Local energies of the chain with the chiral three-spin term XXZ in a field

Each site n ∈ ℤ has a spin ½, with Pauli matrices Xₙ, Yₙ, Zₙ, and

H = Σₙ [XₙXₙ₊₁Zₙ₊₂ − Zₙ].

Bound the ground-state energy per site, e, by Barta's inequality with Jastrow functions.

Bounds are rounded outwards (lower ones down, upper ones up), but a fraction's decimal after ≈ is rounded to the nearest. Gaps come from the printed bounds.

No pattern of turns by π about z, repeating every one or two sites, makes all off-diagonal elements negative. So replace each by minus its size, which gives an energy e′ ≤ e. The gaps below include e − e′. The ground state is then nonnegative, so for any ψ > 0, e′ is an average of the local energy Hψ/ψ per site over configurations, and at least its minimum.

For ψ = 1 the local energy is −2 on the repeated pattern ↑, 0 on ↓, −1 on ↑↓, −4/3 on ↑↑↓ and −1.5 on ↑↑↑↓, and a search of all patterns finds nothing lower than −2.

For ψ = Πₙ u^((1/2) Zₙ), lowering Zₙ and lowering Zₙ₊₁ multiplies ψ by u⁻²; lowering Zₙ and raising Zₙ₊₁, by 1.

pattern | local energy | at u = 3/2
↑ | −1 − u⁻² | −1.4444
↓ | 1 − u² | −1.2500
↑↓ | −1 | −1.0000
↑↑↓ | −1 − (1/3)u⁻² | −1.1481
↑↑↑↓ | −1 − 0.5u⁻² | −1.2222

Each piece of the local energy depends on at most three consecutive spins, so a configuration is a path through overlapping words, and the lowest is a cycle. The table shows a few, including the lowest from a search of them all, the pattern ↑, so e ≥ −13/9 ≈ −1.4444. In units of 1/36, the pieces that depend on a word's last spin and on none later add up to −52 on ↑↑↑, 20 on ↑↑↓, −72 on ↑↓↑, 0 on ↑↓↓, −72 on ↓↑↑, 0 on ↓↑↓, −117 on ↓↓↑, −45 on ↓↓↓. With V equal to 0 on ↑↑, −40 on ↑↓, −20 on ↓↑, −85 on ↓↓, adding V(word without its first spin) − V(word without its last) brings each to −52 or more.

For ψ = Πₙ u^((1/2) Zₙ) v^((1/2) ZₙZₙ₊₁), lowering Zₙ and lowering Zₙ₊₁ multiplies ψ by u⁻² v^(−Zₙ₋₁ − Zₙ₊₂); lowering Zₙ and raising Zₙ₊₁, by v^(−Zₙ₋₁ + Zₙ₊₂).

pattern | local energy | at u = 3/2, v = 8/7
↑ | −1 − u⁻²v⁻² | −1.3403
↓ | 1 − u²v⁻² | −0.7227
↑↓ | −v² | −1.3061
↑↑↓ | −1 − (1/3)u⁻²v² | −1.1935
↑↓↓ | −1/3 − (1/3)u²v² | −1.3129

With words of four spins, the search finds no cycle below the pattern ↑, so e ≥ −193/144 ≈ −1.3403.

A matrix-product state of bond dimension 32 gives e ≤ −1.20111. Each row below optimizes one factor for every product of z components of its type. The factors printed above were simplified, so a row of the same type can do better. A gap is the distance to −1.20111 as a fraction of |e| ≈ 1.20111.

products | factors | e ≥ | gap | some lowest patterns | time
one site | 1 | −1.415 | 18% | ↑, ↓ | 0.01 s
pairs, distance ≤ 1 | 2 | −1.334 | 11% | ↑, ↑↓, ↑↓↓ | 0.01 s
pairs, distance ≤ 2 | 3 | −1.325 | 10% | ↑, ↑↓↓, ↑↑↓↓ | 0.01 s
pairs, distance ≤ 3 | 4 | −1.317 | 9.6% | ↑, ↑↑↑↓↓, ↑↑↑↓↓↓ | 0.02 s
pairs, distance ≤ 4 | 5 | −1.316 | 9.6% | ↑, ↑↓, ↑↑↑↓↓ | 0.03 s
pairs, distance ≤ 5 | 6 | −1.315 | 9.5% | ↑, ↑↓, ↑↑↑↓↓ | 0.06 s
pairs, distance ≤ 6 | 7 | −1.315 | 9.5% | ↑, ↑↑↑↓↓, ↑↑↑↑↑↓↓ | 0.2 s
degree ≤ 4, distance ≤ 4 | 15 | −1.291 | 7.5% | ↑, ↑↓, ↑↑↓ | 0.09 s
degree ≤ 4, distance ≤ 5 | 26 | −1.288 | 7.2% | ↑, ↑↑↓, ↑↑↓↓ | 0.3 s

So local energies and that state give −1.288 ≤ e ≤ −1.20111. The lower bound comes from the optimized factors of the row “degree ≤ 4, distance ≤ 5”, by a separate certificate that is not printed. For comparison, locally translation-invariant density matrices on seven spins give e ≥ −1.20126 (0.5 s), a gap of 0.00015, which is 579 times narrower than the 0.08689 of local energies. Altogether, with those density matrices, −1.20126 ≤ e ≤ −1.20111.